A Delsarte–Yudin test of the axes through an eigenspace embedding of the folded 6-cube as a ground state of 1/r² on ℝP¹⁴

N = 32 undirected axes in ℝ¹⁵ act as classical particles. Two at an angle θ have the distance r = sin θ. The energy E sums 1/r² over all 496 pairs, and E₀ is its minimum. The candidate is the axes through the vertices of the folded 6-cube, which is distance-regular with intersection array {6, 5, 4; 1, 2, 6}, projected on the eigenspace −2 of its adjacency matrix and normalized.

Bounds are rounded outwards (lower ones down, upper ones up). Unlike other decimals, differences from a bound (also as percentages) use its printed value.

A vertex has 6, 15, 10 others at graph distances 1, 2, 3. The eigenvalue equation for the inner products t_i at distance i reads 6t₁ = −2, 1 + 5t₂ = −2t₁, 2t₁ + 4t₃ = −2t₂, so they are −1/3, −1/15, 1/5. Their squares sum to 32/15 over all vertices, which confirms the dimension 32/(32/15) = 15. For axes these inner products are squared.

With t = cos²θ, a pair has f(t) = 1/(1 − t). The zonal polynomials of ℝP¹⁴ are P₁ = (15t − 1)/14, P₂ = (323t² − 102t + 3)/224, P₃ = (3059t³ − 1995t² + 285t − 5)/1344, P₄ = (3105t⁴ − 3220t³ + 966t² − 84t + 1)/768, P₅ = (310155t⁵ − 450225t⁴ + 217350t³ − 40250t² + 2415t − 21)/39424, … Decimals are calculated from unrounded values, and then rounded.
t | partners n | f | P₁ | P₂ | P₃ | P₄ | P₅
1/225 | 15 | 225/224 | −1/15 | 577/50625 | −0.0028069 | 0.00084045 | −0.00028010
1/25 | 10 | 25/24 | −1/35 | −11/4375 | 277/109375 | −103/78125 | 0.00060850
1/9 | 6 | 9/8 | 1/21 | −11/567 | 71/15309 | −1/2187 | −569/1515591
So E/N = ½ Σ n f = 21661/1344. The candidate's structure factors S_k = 1 + Σ n P_k are S₁ = 0, S₂ = 4864/4725, S₃ = 1.0110, S₄ = 454112/455625, S₅ = 0.99963, so it's a 1-design. Any configuration's S_k are sums of squares, and for h = Σ c_k P_k,
2E/N = 32c₀ − h(1) + Σ n (f − h) + Σ_(k≥1) c_k S_k.
A bound needs h ≤ f and c₁, c₂, … ≥ 0.

Interpolating f at its own 1/225, 1/225, 1/25, 1/25, 1/9, 1/9 gives Newton coefficients 225/224, 50625/50176, 421875/401408, 1.094779, 1.231627, 1.38558, and h = 1.083078 + 1.40096 P₁ + (862625/544768) P₂ + 1.365051 P₃ + 0.7335788 P₄ + 0.1761219 P₅. It proves E₀/N ≥ 14.158, and misses the candidate by (c₂S₂ + c₃S₃ + c₄S₄ + c₅S₅)/2 ≈ 1.96.

With S₁ = 0 the 31 partners have the mean t = 17/465, so Jensen's inequality suggests a tangent nearby. At t = 1/27, f = 27/26 and f′ = 729/676, so the tangent is h = 1809/1690 + (1701/1690) P₁. The slack f − h = (729/676)(t − 1/27)²/(1 − t) is nonnegative on [0, 1). Hence E₀/N ≥ (32c₀ − h(1))/2 = (32 × 1809/1690 − 27/13)/2, and
16.0881 ≤ E₀/N ≤ 16.1169.

These bounds differ by 0.0288, which is 4.3% of the 0.675 saved over random positions. Of the slack, 30.1% comes from t = 1/225, 0.2% from t = 1/25 and 69.7% from t = 1/9. The candidate is not a ground state: numerical descent reaches a verified E/N ≤ 16.0907, which is below the candidate's E/N by 0.0261, or 91% of the gap. So 16.0881 ≤ E₀/N ≤ 16.0907.